Second-order bounds on the spin population of H in triplet HNSe

HNSe lies in the yz plane, with z pointing from N to Se and H on the +y side. It has N–H = 1.02 Å, N–Se = 1.71 Å and ∠HNSe = 124°. Ĥ is the Coulomb Hamiltonian of 12 electrons (30 more are frozen) in 9 orbitals: 12a′² 13a′² 14a′² 15a′² 5a″² 16a′¹ 6a″¹ of Hartree–Fock (ROHF) in cc-pVDZ, and the 2 virtual combinations closest to the STO-3G space. Its rounded integrals define a finite-basis problem, not the continuum one. Energies are in Eh, with totals counted from E(ROHF) = −2454.772 Eh. The spin-averaged Fock levels are 12a′ −1.157 (61% on N), 13a′ −0.840 (55% on Se), 14a′ −0.596 (46% on N), 15a′ −0.476 (68% on N), 5a″ −0.422 (83% on Se), 16a′ −0.176 (85% on Se), 6a″ −0.145 (83% on N), 17a′ 0.349 (55% on Se) and 18a′ 0.600 (53% on H). Percentages are uncertified weights of orbitals on atoms and, below, of vectors in excitations i → a of the ROHF determinant (only the largest are listed).

ψ is the lowest of 1722 ³A″ states (in Cs), and A is the spin population of H, n↑ − n↓ on that atom for the largest S_z. Operators are projected on these states. Atomic orbitals are the valence STO-3G functions, projected on the active orbitals and Löwdin-orthogonalized. Enclose ⟨A⟩ in ψ with a width quadratic in the error of the trial states φ: configuration interaction truncated by excitation rank. A sharp floor under the second level may be used. Bounds are rounded outwards. Widths are taken from the printed bounds; other table entries, intermediate steps and diagnostics use unrounded values.

As exceptions, shares of the width and ratios quoted in the text come from the printed numbers. The bound s on the sine of φ's angle to ψ is rounded up.

The one-electron matrix of n↑ has the rounded eigenvalues 0 (×8), 1. Filling the unrounded ones from either end with 7 up spins and 5 down spins gives A₋ = −1 ≤ A ≤ A₊ = 1. The second ³A″ level (50% 15a′ → 16a′), rounded down, is β = 0.041. A verified Cholesky factorization of Ĥ − β plus a rank-one term proves that only ψ lies below it (this step needs the whole matrix, and is not timed below). Let E and a be the means in φ, r = (Ĥ − E)φ, σ = ‖r‖ and f = (A − a)φ. By Temple and Eckart, the sine of φ's angle to ψ is at most s = σ/√(σ² + (β − E)²).

For x ⊥ φ, subtracting [Ĥ, |x⟩⟨φ| − |φ⟩⟨x|] from A leaves ⟨A⟩ unchanged since ψ is an eigenstate (the hypervirial theorem). In φ, the mean becomes a′ = a − 2⟨r, x⟩ and the spread ρ = ‖f − Kx‖, where K is Ĥ − E projected off φ. Splitting ψ along and across φ then puts ⟨A⟩ between a′ ∓ 2sρ + s²(A∓ − a′ ∓ 2σ‖x‖), and solving Kx ≈ f removes the term linear in s.

CISDTQ has E = −0.0741 and σ = 0.01370, so s = 0.01370/√(0.01370² + 0.1151²) ≈ 0.119. It has a = 0.0042, ‖f‖ = 0.5327 and ⟨r, f⟩ = −8.45×10⁻⁶. On f, K has mean 0.74204 and root mean square 0.78901, so the best multiple is x = (0.74204/0.78901²) f = 1.19 f, with ρ = 0.5327×√(1 − (0.74204/0.78901)²) ≈ 0.181. With x minimizing ρ among m vectors f, Kf, …:
m | ms | ρ | ‖x‖ | a′ | 2sρ | lower | upper
0 | – | 0.533 | 0 | 0.0042 | 0.126 | −0.14 | 0.15
1 | 10 | 0.181 | 0.635 | 0.0042 | 0.0428 | −0.06 | 0.07
2 | 20 | 0.0811 | 0.776 | 0.0042 | 0.0192 | −0.030 | 0.038
4 | 32 | 0.0348 | 0.839 | 0.0042 | 0.00823 | −0.019 | 0.027
8 | 46 | 0.00969 | 0.873 | 0.0042 | 0.00229 | −0.013 | 0.021
16 | 68 | 0.000950 | 0.881 | 0.0042 | 0.000225 | −0.011 | 0.019
32 | 100 | 3.66×10⁻⁶ | 0.881 | 0.0042 | 8.66×10⁻⁷ | −0.011 | 0.019

At m = 16 the bounds are 0.0042 − 0.000225 − 0.0140×(1.004 + 0.024) and 0.0042 + 0.000225 + 0.0140×(0.996 + 0.024). The two terms in ρ are then 1.5% of the width, against 87% at m = 0. The last x is 26% 14a′ → 18a′, 17% 13a′ → 18a′ and 9.3% 14a′ → 16a′, and its largest contributions to a′ − a are 2.0×10⁻⁵ (14a′² 15a′² 5a″ → 16a′ 6a″ 17a′² 18a′), 1.9×10⁻⁵ (12a′ 14a′ 15a′² 5a″ → 16a′ 6a″ 17a′² 18a′) and −1.6×10⁻⁵ (12a′ 14a′² 15a′ 5a″ → 16a′ 6a″ 17a′² 18a′).

Diagonalization gives 0.004, from which these errors are counted. Each row uses the first m within 15% of its best width (before clipping to A's range), and the last column divides its width by 0.0118, the distance from ROHF's 0.0160 to the uncertified true 0.0042 (A₋ or A₊ marks a bound no better than that):
φ | dimension | σ | s | error of a | of the last a′ | width at m = 0 | m used | lower | upper | relative width
ROHF | 1 | 0.318 | 0.992 | 0.012 | 0.010 | 2.0 | 1 | A₋ | A₊ | 170
CIS | 32 | 0.312 | 0.990 | −0.011 | 0.0093 | 2.0 | 1 | A₋ | A₊ | 170
CISD | 250 | 0.0993 | 0.670 | −0.0011 | 0.00013 | 2.0 | 4 | −0.6 | 0.6 | 100
CISDT | 824 | 0.0882 | 0.620 | −0.0012 | −3.5×10⁻⁵ | 2.0 | 4 | −0.49 | 0.50 | 84
CISDTQ | 1449 | 0.0137 | 0.119 | −2.7×10⁻⁵ | −6.7×10⁻⁷ | 0.29 | 16 | −0.011 | 0.019 | 2.5
CISDTQ5 | 1698 | 0.00975 | 0.0845 | −4.5×10⁻⁶ | 9.7×10⁻⁸ | 0.21 | 16 | −0.004 | 0.012 | 1.4

From CIS to CISDTQ5, s falls 12-fold, the plain width 9.5-fold and the corrected one 120-fold. The ROHF value, 0.01598, is first excluded by CISDTQ5, and that proves that correlation in this space lowers ⟨A⟩ by 0.003 to 0.020. The sign of ⟨A⟩ is left open. Of the uncertified shift, −0.0118, changes of spin occupation (chiefly 14a′ +0.013, 15a′ +0.061, 5a″ +0.076, 16a′ −0.080 and 6a″ −0.081) supply 0.0022. The other −0.0140 is off-diagonal, A_pq times the spin density matrix, with its largest terms from 12a′–18a′ (2×0.250×(−0.0136) ≈ −0.0068), 14a′–16a′ (2×0.0460×0.0665 ≈ 0.0061) and 13a′–18a′ (2×0.273×(−0.00879) ≈ −0.0048).

Changing N–Se from 1.71 Å, with new orbitals, CISDTQ5 gives:
N–Se | ROHF | range | s | m | ρ | a′ | lower | upper
1.50 Å | 0.027 | [−1, 1] | 0.038 | 16 | 0.00034 | 0.0179 | 0.0164 | 0.0194
2.00 Å | 0.006 | [−1, 1] | 0.14 | 16 | 0.0022 | −0.013 | −0.031 | 0.005
2.30 Å | 0.002 | [−1, 1] | 0.11 | 16 | 0.0017 | −0.027 | −0.038 | −0.015
2.70 Å | 0.0005 | [−1, 1] | 0.035 | 16 | 0.0015 | −0.0330 | −0.0343 | −0.0316

So ⟨A⟩ has opposite signs at 1.50 Å and 2.30 Å.